Entropy of multiple bonds with restricted valence on the square lattice

Each edge of the infinite square lattice has a bond order from 0 to 2, and the four orders at a vertex must sum to 0, 6 or 7. All such assignments have weight 1. Bound κ = lim Z^(1/N), where Z sums these weights on a rectangle of N vertices, with the outgoing edges free. The entropy per vertex is ln κ.

Bounds are rounded outwards (lower ones down, upper ones up), and the gaps between them come from the printed numbers.

Let λₙ and μₙ be the growth factors of Z per row on an open strip and on a cylinder, with rows of n vertices. Building Z column by column instead uses a matrix S that is symmetric, because the weights are mirror symmetric. Rayleigh's principle for S, with half of a strip as trial vector, gives κ^(n−m) ≥ λₙ/λₘ for even m < n, and tr Sⁿ gives κⁿ ≤ μₙ for even n (Calkin–Wilf).

Each growth factor is the top eigenvalue of a transfer matrix T, in which a row stands for the n edges that lead to the next. Rows equivalent under spatial symmetry form one class. Entry (i, j) sums the weights of all rows of class j that can follow one of class i. Rows that are forbidden, or that nothing can follow, are left out.

With no vertices a row is one free edge, so λ₀ = 3.
Strip of 1, on 0, 1, 2: T = [1 0 1; 0 1 3; 1 3 5] has the characteristic factor x² − 6x − 5, so λ₁ = 3 + √14 ≈ 6.7417.
Strip of 2, on 00, 01, 02, 11, 12, 22: T = [1 0 0 0 0 1; 0 0 0 0 1 2; 0 0 2 0 2 2; 0 0 0 1 4 5; 0 1 2 2 7 6; 1 4 4 5 12 9] maps (11, 27, 37, 81, 119, 202) to (213, 523, 716, 1567, 2308, 3918), so 1567/81 ≤ λ₂ ≤ 3918/202. Numerically, λ₂ ≈ 19.389.
Cylinder of 2, joined both ways round, on 00, 01, 02, 11, 12, 22: T = [1 0 0 0 0 1; 0 0 0 0 1 1; 0 0 1 0 1 0; 0 0 0 1 2 3; 0 1 1 1 3 2; 1 2 0 3 4 5] maps (30, 39, 14, 118, 110, 235) to (265, 345, 124, 1043, 971, 2077), so 971/110 ≤ μ₂ ≤ 124/14. Numerically, μ₂ ≈ 8.8359.
Strip of 3, on 000, 001, 002, 010, 011, 012, 020, 021, 022, 101, 102, 111, 112, 121, 122, 202, 212, 222: T = [1 0 0 0 0 0 0 0 0 0 0 0 0 0 0 0 0 1; 0 0 0 0 0 0 0 0 0 0 0 0 0 0 1 0 0 2; 0 0 1 0 0 0 0 0 1 0 0 0 0 0 2 0 0 2; 0 0 0 0 0 0 0 0 0 0 0 0 0 0 0 0 1 1; 0 0 0 0 0 0 0 0 0 0 0 0 1 0 1 0 2 3; 0 0 0 0 0 1 0 0 1 0 0 0 2 0 3 0 2 4; 0 0 0 0 0 0 0 0 2 0 0 0 0 0 0 1 1 0; 0 0 0 0 0 0 0 1 2 0 1 0 1 0 0 2 3 1; 0 0 1 0 0 1 1 2 2 0 2 0 3 0 1 2 4 3; 0 0 0 0 0 0 0 0 0 0 0 0 0 1 4 0 0 4; 0 0 0 0 0 0 0 1 2 0 0 0 0 2 6 0 0 4; 0 0 0 0 0 0 0 0 0 0 0 1 4 1 6 0 4 8; 0 0 0 0 1 2 0 1 3 0 0 2 6 3 12 0 4 10; 0 0 0 0 0 0 0 0 0 1 4 1 6 0 2 4 8 5; 0 1 2 0 1 3 0 0 1 2 6 3 12 1 8 4 10 10; 0 0 0 0 0 0 1 4 4 0 0 0 0 4 8 1 0 4; 0 0 0 1 4 4 1 6 8 0 0 4 8 8 20 0 4 12; 1 4 4 1 6 8 0 2 6 4 8 8 20 5 20 4 12 16], so λ₃ ≈ 54.261.
Cylinder of 3, on 000, 001, 002, 011, 012, 022, 111, 112, 122, 222: T = [1 0 0 0 0 0 0 0 0 1; 0 0 0 0 0 0 0 0 1 1; 0 0 0 0 0 1 0 0 1 0; 0 0 0 0 0 0 0 1 2 2; 0 0 0 0 1 1 0 1 2 1; 0 0 1 0 2 1 0 2 2 2; 0 0 0 0 0 0 1 3 6 4; 0 0 0 1 2 2 1 4 6 3; 0 1 1 2 4 2 2 6 8 4; 1 3 0 6 6 6 4 9 12 4] maps (7, 11, 6, 25, 21, 32, 66, 68, 97, 144) to (151, 241, 129, 550, 459, 698, 1428, 1483, 2107, 3124), so 129/6 ≤ μ₃ ≤ 550/25. Numerically, μ₃ ≈ 21.741.

Each eigenvalue lies between a Rayleigh quotient and the largest ratio (Tv)ᵢ/vᵢ of a positive vector (Collatz–Wielandt), and what follows uses those enclosures unrounded, or the exact values. The table skips some odd n, takes the best m, and gives the least gap so far in ln κ over the entropy, Δ ≈ 1.04 per vertex.
n | m | κ ≥ | κ ≤ | gap/Δ | time
1 | 0 | 2.2472 | – | – | <0.01 s
2 | 0 | 2.5422 | 2.9726 | 15% | <0.01 s
3 | 2 | 2.7984 | – | 5.8% | <0.01 s
4 | 2 | 2.8095 | 2.8274 | 0.61% | <0.01 s
5 | 4 | 2.8176 | – | 0.33% | <0.01 s
6 | 4 | 2.8180 | 2.8194 | 0.048% | 0.01 s
8 | 6 | 2.81833 | 2.81849 | 0.0055% | 0.08 s
10 | 8 | 2.818346 | 2.818368 | 0.00075% | 0.8 s
12 | 10 | 2.8183470 | 2.8183506 | 0.00012% | 11 s

Parity matters here: λ₂/λ₁ = 2.876 exceeds κ and μ₃^(1/3) = 2.791 is below κ.

Altogether 1.0361505 ≤ ln κ ≤ 1.0361519. With activities exp(∓0.005/2) for state 2, μ₁₂ gives κ ≤ 2.8093761 and κ ≤ 2.8273555. By convexity, with κ ≥ 2.8183470, its share ρ of the edges obeys 0.63762 ≤ ρ ≤ 0.63826.